Densest packings on the flattened diamond lattice that avoid given separations

The infinite flattened diamond lattice has sites (0,0,0), (1,1,1), repeated with periods (0,0,4), (2,0,2) and (0,2,2), with metric R² = 7x² + 7y² + z². Each site has an occupation n = 0 or 1. Pairs fall into symmetry classes, and no two particles may form a pair of an excluded class.

class | R² | example | pairs per site
1 | 15 | (0,0,0) to (1,1,1) | 2
2 | 16 | (0,0,0) to (0,0,4) | 1
3 | 23 | (0,0,0) to (−1,1,3) | 2
4 | 32 | (0,0,0) to (2,0,2) | 4

Bound the greatest density θ of this hard-core gas, over all configurations, when the excluded classes are {1}, {1, 2}, {1, 2, 3} or {1, 2, 3, 4}.

An inequality that holds in every state of a small cluster can be averaged over all the cluster's symmetry images. That makes it a linear constraint on θ = ⟨n⟩ in any configuration, periodic or not. Below, a, b, c, … are the values on a cluster's sites, in order, and brackets give the classes of their pairs.

Excluding {1}.
On the pair a (0,0,0), b (1,1,1) [excluded], ⟨(1−a)(1−b)⟩ = 1 − 2θ ≥ 0. Hence θ ≤ 1/2.
With particles only where x ≡ 1 mod 2 (2-site cell, space group I-4m2), θ = 1/2 is attained.

Excluding {1, 2}.
On the 5-site cluster a (1,−1,3), b (0,0,4), c (0,0,0), d (1,1,1), e (2,0,2) [ab, bc, cd, de, ea excluded], one of a ≠ b, b ≠ c, c ≠ d, d ≠ e, e ≠ a must fail. Their failure rates obey 5(1 − 2θ) ≥ 1, or 2 − 5θ ≥ 0. Hence θ ≤ 2/5.
With particles only where z ≡ 0, 2 mod 5 (10-site cell, space group I4₁/amd), θ = 2/5 is attained.

Excluding {1, 2, 3}.
On (0,0,0), (1,1,1), (0,0,4) [all pairs excluded], only one particle fits, so 1 − 3θ ≥ 0. Hence θ ≤ 1/3.
On a (0,0,0), b (1,1,1), c (2,0,2), d (0,0,4), e (1,1,5) [ab, ad, bc, bd, be, ce, de excluded; ac, cd in a further class 4, with R² = 32], ⟨2(1−b)(1−c)(1−d)(1−e) + c(1−a)(1−d)⟩ = 2 − 7θ ≥ 0. Hence θ ≤ 2/7.
With particles only where z ≡ 0, 2 mod 7 (14-site cell, space group I4₁/amd), θ = 2/7 is attained.

Excluding {1, 2, 3, 4}.
On a (0,0,0), b (1,1,1), c (2,0,2), d (1,−1,3), e (0,0,4) [all pairs excluded], only one particle fits, so 1 − 5θ ≥ 0. Hence θ ≤ 1/5.
With particles only where z ≡ 0 mod 5 (10-site cell, space group I4₁/amd), θ = 1/5 is attained.

excluded classes | sites in the largest cluster that the bound uses | upper bound | packing's density | gap relative to that density
{1} | 2 | 1/2 | 1/2 | 0
{1, 2} | 5 | 2/5 | 2/5 | 0
{1, 2, 3} | 5 | 2/7 | 2/7 | 0
{1, 2, 3, 4} | 5 | 1/5 | 1/5 | 0